Sums of squares for the gap of a qutrit chain with a matrix-product ground state

On an infinite chain with the states |0⟩, |1⟩, |2⟩, Ω has amplitudes ⋯A(s₁)A(s₂)⋯, where
A(0) = [[0,0], [2,−1]]
A(1) = [[1,1], [3,0]]
A(2) = [[2,−1], [2,−1]]
In H = Σhᵢ, each h projects 2 adjacent sites on the kernel of their density matrix in Ω. Bound the bulk gap Δ.

All bounds are rounded outwards (lower ones down, upper ones up). The percentage width comes from the printed bounds.

The entries of A(s₁)A(s₂) give the 2-site states that occur in Ω:
(1,1): 2|10⟩ + 4|11⟩ + 4|12⟩ − 2|20⟩ − |21⟩ + 2|22⟩
(1,2): −|10⟩ + |11⟩ − 2|12⟩ + |20⟩ + 2|21⟩ − |22⟩
(2,1): −2|00⟩ − |01⟩ + 2|02⟩ + 3|11⟩ + 6|12⟩ − 2|20⟩ − |21⟩ + 2|22⟩
(2,2): |00⟩ + 2|01⟩ − |02⟩ + 3|11⟩ − 3|12⟩ + |20⟩ + 2|21⟩ − |22⟩
They span 4 of 9 dimensions. Products of length 2 span all 2×2 matrices and 3 sites have exactly 4 zero-energy states. So on any longer stretch those differ only by their end indices, and Ω is the infinite chain's only one. The range of h is the orthogonal complement, spanned by these orthogonal vectors (squared norms in brackets):
φ₁ = |00⟩ + |02⟩ (2)
φ₂ = |20⟩ + |22⟩ (2)
φ₃ = |00⟩ − |02⟩ − 2|10⟩ − |20⟩ + |22⟩ (8)
φ₄ = |00⟩ − |01⟩ − |02⟩ − |10⟩ + |11⟩ + |12⟩ + 2|20⟩ − 2|21⟩ − 2|22⟩ (18)
φ₅ = 7|00⟩ + 8|01⟩ − 7|02⟩ + 2|10⟩ − 8|11⟩ + 16|12⟩ + 5|20⟩ + 16|21⟩ − 5|22⟩ (792)

The transfer map E(X) = ΣA(s)XA(s)ᵀ is [[5,−1,−1,2], [7,−2,1,1], [7,1,−2,1], [17,−4,−4,2]] on X₁₁,X₁₂,X₂₁,X₂₂. From (x + 3)²(x − 3)(x − 6) = 0 its top eigenvalue is λ = 6, with left eigenvector L = [[3,−1], [−1,1]] and right R = [[4,5], [5,7]]. The next in modulus is 3, so the correlation length is 1.44.

Upper bound. Superpose, with phases zˣ = e^(ikx), the states in which site x has B in place of A, where B(0) = e₁₁, B(1) = −e₁₁ + 3e₁₂ − 3e₂₁ + 3e₂₂, B(2) = 0 in matrix units eᵢⱼ. A term of H feels only the copies with B under it, and each φ contributes:
φ | N = ⟨φ|BA + zAB⟩ | tr(N†LNR)/‖φ‖²
φ₁ | 2e₁₁ − e₁₂ + 2ze₂₁ | 25/2 − 6 cos k
φ₂ | 2ze₁₁ + 2ze₂₁ | 16
φ₃ | (−14−4z)e₁₁ + 7e₁₂ + (−12−6z)e₂₁ + 6e₂₂ | 441/8 + (81/2) cos k
φ₄ | (3−3z)e₁₁ − 3ze₂₁ | 10 − 8 cos k
φ₅ | (6+60z)e₁₁ − 15e₁₂ + (−36+78z)e₂₁ + 18e₂₂ | 3617/88 − (343/22) cos k
The sum 1482/11 + (120/11) cos k, over λ²tr(LR) = 324, is the energy per site: 227/594 at k = π. Less their component 5/6 along Ω, copies 0,1,2,3 sites apart overlap by 43/36, −1/2, 11/36, −1/8, and the Fourier sum of all overlaps is the squared norm per site, 361/108. So Δ ≤ 0.115. The single mode Σₓe^(ikx)(Oₓ − ⟨O⟩)Ω with O = |1⟩⟨2| and k = π gives 24/121. Optimizing B on 1, 2, 3, 4, 5 sites (8, 24, 72, 216, 648 parameters, 3 s) gives Δ ≤ 0.108, 0.0902, 0.0876, 0.0867, 0.0863 at k = π.

Lower bounds. Let εₘ be the least nonzero level of m consecutive terms with open ends. Terms more than 1 apart commute, so their products are ≥ 0, and ‖h‖ ≤ 1. Squaring the block and adding its translates, as Knabe did, then gives Δ ≥ (mεₘ − 1)/(m − 1), which no length below makes positive. More flexibly, a semidefinite program makes Σᵢⱼhᵢhⱼ/(m − |i − j|) − γΣhᵢ/m + Y⊗1 − 1⊗Y ≥ 0 on the block, where Y acts on the excited states of m − 1 terms, within each class of strings that they connect. Over all translates Y cancels and only distant products are missing, so H² ≥ γH and Δ ≥ γ.
m | largest matrix | εₘ ≥ | unknowns in Y | γ | seconds
2 | 27 | 0.0890 | 15 | fails (≈ −0.38) | 0.02
3 | 81 | 0.0891 | 276 | 0.0181 | 0.1
4 | 243 | 0.0751 | 3003 | 0.0596 | 8

What mattered at m = 3. Each version of that inequality is limited by a worst block state (uncertified), whose products at distance 0, 1, … add up to about the best γ, in units of its energy. With Y = 0 it has 50, 50, <1% of its energy on successive terms, whereas Y forces equal shares.
version | products by distance | γ
Y = 0 | 1.000, −1.367, 0.002 | none
no products beyond distance 1 | 1.000, −1.307 | none
full | 1.0000, −1.0545, 0.0726 | 0.0181

So 0.0596 ≤ Δ ≤ 0.0863, a width of 31% of the upper bound. A ring of 9 sites has gap 0.0952 (uncertified), but these bounds are for the infinite chain.